A ladder of bounds on the lowest ¹A₁, ³A₁ and ³B₂ levels of LiHe₂H⁶⁺ (triangle with a long tail, R = 1.25 bohr)

Two electrons move in the continuum around fixed nuclei: He(1), He(2) and H form an equilateral triangle of side R, and Li is a distance 2R beyond H, on the line from the triangle's centre, where R = 1.25. In atomic units Ĥ = h₁ + h₂ + 1/r₁₂, with h = −∇²/2 − 2/r_He(1) − 2/r_He(2) − 1/r_H − 3/r_Li. Energies omit the nuclear repulsion, 2·2/1.25 + 4/1.25 + 3/2.5 + 2·6/3.6366 ≈ 10.900. The point group is C2v, with He(1) at (0, 0.63, −1.48), He(2) at (0, −0.63, −1.48), H at (0, 0, −0.40) and Li at (0, 0, 2.10). In each of the sectors ¹A₁ (totally symmetric), ³A₁ and ³B₂ (transforming like y), the levels are E₀ ≤ E₁ ≤ …, with each multiplet counted once. Enclose E₀.

Bounds are rounded outwards (lower ones and ρ down, upper ones up). Percentage gaps come from the printed numbers.

The simplest bound unites the centres. With the hydrogen-like g_A = −∇²/2 − 8/r_A, h = (1/4)g_He(1) + (1/4)g_He(2) + (1/8)g_H + (3/8)g_Li, so dropping the repulsion and filling each g's shells gives at least −64 for singlets (1s²) and −40 for triplets (1s 2s). The states of h below −1.97 are counted by the eigenvalues above 1 of its Birman–Schwinger kernel. Expanding that in 1540 Sturmians, with a bound on the rest, shows that eigenvalue number 17 is at most 0.957, so there are only 16: 8×a₁ + 4×b₂ + 3×b₁ + a₂. Gaussian orbitals |i⟩ approximate those, and 3×b₁ + 5×a₁ + a₂ + 2×b₂ more allow for correlation. Bounds on their residuals prove h ≥ Σ eᵢ|i⟩⟨i| − 1.97(1 − P), where P projects on all 27. These are the main ones used below, with their radius about the centre of charge, their mean inverse distance from each kind of centre (which shows where they sit) and their e:

orbital | √⟨r²⟩ | ⟨1/r_He(1)⟩ | ⟨1/r_H⟩ | ⟨1/r_Li⟩ | e
1a₁ | 2.15 | 0.28 | 0.41 | 2.99 | −6.010
2a₁ | 1.57 | 1.47 | 1.00 | 0.29 | −5.735
1b₂ | 1.76 | 1.50 | 0.77 | 0.28 | −4.349
3a₁ | 1.35 | 0.78 | 1.32 | 0.44 | −3.835
4a₁ | 2.0 | 0.55 | 0.72 | 0.61 | −2.855
2b₂ | 2.1 | 0.42 | 0.54 | 0.60 | −2.732

¹A₁ has 13·14/2 (a₁⊗a₁) + 6·7/2 (b₂⊗b₂) + 6·7/2 (b₁⊗b₁) + 2·3/2 (a₂⊗a₂) = 136 configurations. ³A₁ has 13·12/2 (a₁⊗a₁) + 6·5/2 (b₂⊗b₂) + 6·5/2 (b₁⊗b₁) + 2·1/2 (a₂⊗a₂) = 109 configurations. ³B₂ has 13·6 (a₁⊗b₂) + 6·2 (b₁⊗a₂) = 90 configurations. Without repulsion a configuration has its bare energy, the sum of its e. A state with an electron outside P is only known to lie above −6.010 − 1.97 = −7.980, a ceiling on every bound from these orbitals. Bazley's projection restores part of the repulsion: by Cauchy–Schwarz, 1/r₁₂ is at least the operator that is (Q r₁₂ Q)⁻¹ on a set Q of configurations and 0 elsewhere, so that replacement lowers every level.

Alone in Q, a configuration is lifted by 1/⟨r₁₂⟩, which is less than its true ⟨1/r₁₂⟩, while the others stay at their bare energies. The lowest few are:

sector | configuration | bare | ⟨r₁₂⟩ | bare + 1/⟨r₁₂⟩ | ⟨1/r₁₂⟩
¹A₁ | (1a₁)² | −6.010 − 6.010 = −12.020 | 0.7361 | −10.66 | 1.87
¹A₁ | 1a₁ 2a₁ | −6.010 − 5.735 = −11.745 | 3.497 | −11.46 | 0.298
¹A₁ | (2a₁)² | −5.735 − 5.735 = −11.470 | 1.113 | −10.57 | 1.18
¹A₁ | 1a₁ 3a₁ | −6.010 − 3.835 = −9.845 | 2.711 | −9.48 | 0.440
³A₁ | 1a₁ 2a₁ | −6.010 − 5.735 = −11.745 | 3.504 | −11.46 | 0.294
³A₁ | 1a₁ 3a₁ | −6.010 − 3.835 = −9.845 | 2.727 | −9.48 | 0.418
³A₁ | 2a₁ 3a₁ | −5.735 − 3.835 = −9.570 | 1.758 | −9.00 | 0.661
³A₁ | 1a₁ 4a₁ | −6.010 − 2.855 = −8.865 | 2.664 | −8.49 | 0.514
³B₂ | 1a₁ 1b₂ | −6.010 − 4.349 = −10.359 | 3.631 | −10.08 | 0.283
³B₂ | 2a₁ 1b₂ | −5.735 − 4.349 = −10.084 | 1.523 | −9.43 | 0.747
³B₂ | 1a₁ 2b₂ | −6.010 − 2.732 = −8.742 | 2.158 | −8.28 | 0.566
³B₂ | 2a₁ 2b₂ | −5.735 − 2.732 = −8.467 | 2.854 | −8.12 | 0.409

With Q made of all configurations of the lowest orbitals (12 s in all), each sector's first two levels are bounded as follows:

orbitals | size of Q in ¹A₁ | E₀ ≥ | E₁ ≥ | size of Q in ³A₁ | E₀ ≥ | E₁ ≥ | size of Q in ³B₂ | E₀ ≥ | E₁ ≥
1 | 1 | −11.745 | −11.470 | 0 | −11.745 | −9.845 | 0 | −10.359 | −10.084
2 | 3 | −11.460 | −10.655 | 1 | −11.460 | −9.845 | 0 | −10.359 | −10.084
3 | 4 | −11.460 | −10.655 | 1 | −11.460 | −9.845 | 2 | −10.084 | −9.427
4 | 7 | −11.456 | −10.651 | 3 | −11.456 | −9.471 | 3 | −10.084 | −9.427
6 | 12 | −11.455 | −10.639 | 6 | −11.455 | −9.459 | 4 | −10.083 | −9.424
9 | 21 | −11.455 | −10.634 | 12 | −11.454 | −9.455 | 10 | −10.082 | −9.412
16 | 53 | −11.454 | −10.605 | 37 | −11.454 | −9.451 | 35 | −10.080 | −9.403
21 | 83 | −11.454 | −10.585 | 62 | −11.453 | −9.449 | 58 | −10.079 | −9.389
27 | 136 | −11.453 | −10.485 | 109 | −11.453 | −9.445 | 90 | −10.079 | −9.380

For a normalized ψ of K symmetrized correlated Gaussians, λ = ⟨Ĥ⟩ is an upper bound and r = (Ĥ − λ)ψ is the residual. If λ < ρ ≤ E₁, then (Ĥ − E₀)(Ĥ − ρ) ≥ 0, which gives Temple's E₀ ≥ λ − ‖r‖²/(ρ − λ). Even with half its kinetic energy, h is certified to stay above −13.9. So with T the electrons' kinetic energy and any s > 0, Ĥ + c ≥ (T + s)/2 for c = 27.8 + s/2. Dividing the product by Ĥ + c discounts the residual's short wavelengths, and gives the weighted bound E₀ ≥ λ − μ(ρ + c)/(ρ − λ) for a certified μ ≥ 2⟨r|(T + s)⁻¹|r⟩. Both norms are rounded up far enough to cover the rounding of λ.

¹A₁ has ρ = −10.485, s = 5 and c = 30.3:

K | λ | ‖r‖² | μ | Temple's bound | weighted bound | seconds
4 | −11.341 | 21.1 | 0.181 | −36.0 | −15.531 | 0.1
8 | −11.419 | 13.9 | 0.0535 | −26.4 | −12.555 | 0.3
16 | −11.440 | 7.02 | 0.00928 | −18.80 | −11.633 | 0.6
32 | −11.4446 | 3.42 | 0.00129 | −15.01 | −11.4713 | 1.4
64 | −11.44520 | 1.31 | 0.000175 | −12.81 | −11.44882 | 4.3
128 | −11.445263 | 0.533 | 1.80×10⁻⁵ | −12.001 | −11.445635 | 14
256 | −11.4452693 | 0.275 | 2.31×10⁻⁶ | −11.732 | −11.4453170 | 60

In the last row ρ − λ = 0.9602693, so the weighted bound subtracts 2.31×10⁻⁶·19.815/0.9602693 ≤ 0.0000477.

³A₁ has ρ = −9.445, s = 10 and c = 32.8:

K | λ | ‖r‖² | μ | Temple's bound | weighted bound | seconds
4 | −11.341 | 21.1 | 0.163 | −22.5 | −13.349 | 0.2
8 | −11.418 | 13.9 | 0.0494 | −18.47 | −12.003 | 0.4
16 | −11.4407 | 7.00 | 0.00843 | −14.95 | −11.5394 | 1
32 | −11.4445 | 2.51 | 0.00106 | −12.70 | −11.4569 | 2.6
64 | −11.44501 | 1.30 | 0.000124 | −12.096 | −11.44646 | 6.9
128 | −11.445061 | 0.484 | 1.11×10⁻⁵ | −11.688 | −11.445191 | 18
256 | −11.4450656 | 0.240 | 1.72×10⁻⁶ | −11.566 | −11.4450857 | 58

In the last row ρ − λ = 2.0000656, so the weighted bound subtracts 1.72×10⁻⁶·23.355/2.0000656 ≤ 0.0000201.

³B₂ has ρ = −9.38, s = 10 and c = 32.8:

K | λ | ‖r‖² | μ | Temple's bound | weighted bound | seconds
4 | −9.953 | 22.7 | 0.185 | −49.6 | −17.515 | 0.1
8 | −10.045 | 14.0 | 0.0406 | −31.1 | −11.475 | 0.3
16 | −10.067 | 6.51 | 0.00550 | −19.55 | −10.255 | 0.7
32 | −10.0695 | 3.12 | 0.000712 | −14.60 | −10.0937 | 1.6
64 | −10.06982 | 1.13 | 7.80×10⁻⁵ | −11.71 | −10.07247 | 4.6
128 | −10.069856 | 0.509 | 8.96×10⁻⁶ | −10.808 | −10.070161 | 15
256 | −10.069858 | 0.256 | 3.12×10⁻⁶ | −10.441 | −10.069964 | 52

In the last row ρ − λ = 0.689858, so the weighted bound subtracts 3.12×10⁻⁶·23.42/0.689858 ≤ 0.000106.

Here are the lower bounds together. In brackets is each one's gap to the best upper bound, relative to the ionization energy (the ion's ground energy, from a separate trial function, less this level's upper bound: −6.007 + 11.445 = 5.438 for ¹A₁, −6.007 + 11.445 = 5.438 for ³A₁, −6.007 + 10.069 = 4.062 for ³B₂).

method | ¹A₁ | ³A₁ | ³B₂
united centres | −64 (966%) | −40 (525%) | −40 (737%)
bare | −12.020 (11%) | −11.745 (5.5%) | −10.359 (7.1%)
Bazley, one configuration | −11.745 (5.5%) | −11.460 (0.27%) | −10.084 (0.35%)
Bazley, 27 orbitals | −11.453 (0.14%) | −11.453 (0.15%) | −10.079 (0.23%)
Temple | −11.732 (5.3%) | −11.566 (2.2%) | −10.441 (9.1%)
weighted | −11.4453170 (0.00088%) | −11.4450857 (0.00037%) | −10.069964 (0.0026%)
E₀ ∈ | [−11.4453170, −11.4452693] | [−11.4450857, −11.4450656] | [−10.069964, −10.069858]

³A₁ − ¹A₁ is in [0.0001836, 0.0002514], and the first row whose bound on ³A₁ proves that order is "weighted". ³B₂ − ¹A₁ is in [1.3753053, 1.3754590], and the first row whose bound on ³B₂ proves that order is "bare". Adding at least 10.899 for the centres puts ¹A₁ above −0.547, at least 6.675 above separated ground-state Li⁺ + He²⁺ + He²⁺ + H⁺ (at most −(3 − 5/16)² ≤ −7.222, by a screened 1s² trial function). Adding at least 10.899 for the centres puts ³A₁ above −0.547, at least 5.953 above separated ground-state Li²⁺ + He⁺ + He²⁺ + H⁺ (−9/2 − 2 = −6.5). The lowest triplet is ³A₁, as the same methods give ³B₂ ≥ −10.069964, ³B₁ ≥ −8.861 and at least −7.980 in every other sector. The last trial functions have these means, which are not bounds (Σ runs over the electrons, and equivalent centres are averaged):

state | kinetic energy | r₁₂ | 1/r₁₂ | Σ1/r_He(1) | Σ1/r_H | Σ1/r_Li
¹A₁ | 6.531 | 3.53 | 0.292 | 1.758 | 1.387 | 3.283
³A₁ | 6.534 | 3.53 | 0.292 | 1.758 | 1.386 | 3.284
³B₂ | 7.740 | 3.65 | 0.281 | 1.776 | 1.172 | 3.272